Proving the ground-state spin of a dimer of face-sharing t₂g ions with four electrons as the hopping varies

The cluster has six orbitals and four electrons, with model parameters in eV:
- ions A and B: orbitals a, e and e′ at ε = 0, with a raised by 1; U = 3, J = 0.7
Each atom has Σ εᵢnᵢ + U Σ nᵢ↑nᵢ↓, plus Kanamori's (U − 5J/2)nᵢnⱼ − 2J Sᵢ·Sⱼ + J(c†ᵢ↑c†ᵢ↓cⱼ↓cⱼ↑ + h.c.) for each pair of its orbitals. The hopping −t Σσ (c†ᵢσ cⱼσ + h.c.) has t = 0.8 for A(a)–B(a); t = −0.2 for A(e)–B(e) and A(e′)–B(e′).

Let H(λ) be this Hamiltonian with every hopping multiplied by λ. E(S) is the finite model's lowest energy with four electrons and total spin S. Which spin is lowest at each point of 1 ≤ λ ≤ 2?

Lower bounds are rounded down (after a tiny safety margin that can shift even round values), intervals where the spin is proved are rounded inwards, and those that contain a crossing outwards. Percentages come from the printed intervals.

Values on a grid prove nothing in between, but each E is a minimum of functions linear in λ, and so is concave. It therefore lies above the chord through any two lower bounds, between their points, and below the straight line ⟨H(λ)⟩ of any one trial state, whose slope is that state's hopping energy per unit λ. The lower bounds below come from verified Cholesky factorizations (the numbers of multiplets are 105 for S = 0 and 15 for S = 2; 0.05 s in all), and the lines from the lowest state at each point, rounded upwards.

λ | E(0) ≥ | line above E(0) | E(2) ≥ | line above E(2) | other spins ≥
1 | 1.7328 | 1.8689 − 0.1359λ | 1.7999 | 1.8001 + 0.0001λ | 1.7560
1.5 | 1.6461 | 1.9653 − 0.2126λ | 1.6839 | 3.1207 − 0.9578λ | 1.7016
1.552 | 1.6348 | 1.9791 − 0.2217λ | 1.6340 | 3.1247 − 0.9604λ | 1.6948
2 | 1.5132 | 2.1962 − 0.3414λ | 1.1999 | 3.1513 − 0.9756λ | 1.3897

The lines above E(0) from λ = 1 and 1.5 meet at λ ≈ 1.2568, at a height of 1.6981. The nearest rival chord, under the other spins, is at 1.7281 there and clears both ends too, so S = 0 on that whole interval. Between λ = 1.5 and 1.552, the chord under E(2) minus the line 1.9653 − 0.2126λ above E(0) goes from 0.0375 to −0.0013448, which gives S = 0 from 1.5 up to 1.550. Between λ = 2 and 1.552, the chord under E(0) minus the line 3.1513 − 0.9756λ above E(2) goes from 0.3131 to −0.0023688, which gives S = 2 from 2 down to 1.556. The points were chosen one at a time, each near the middle of a long stretch that was still open. Using every interval's chords and the lines from its two ends, they decide this much:

point added | proved | share of the range left open
1 and 2 | S = 0 on (1, 1.09); S = 2 on (1.69, 2) | 60%
1.5 | S = 0 on (1, 1.549); S = 2 on (1.555, 2) | 0.60%
1.552 | S = 0 on (1, 1.5506); S = 2 on (1.5512, 2) | 0.060%

The singlet and the quintet cross somewhere in 1.5506 ≤ λ ≤ 1.5512. At λ = 1.552 their lines' slopes are −0.2217 and −0.9604, so raising λ favours the quintet.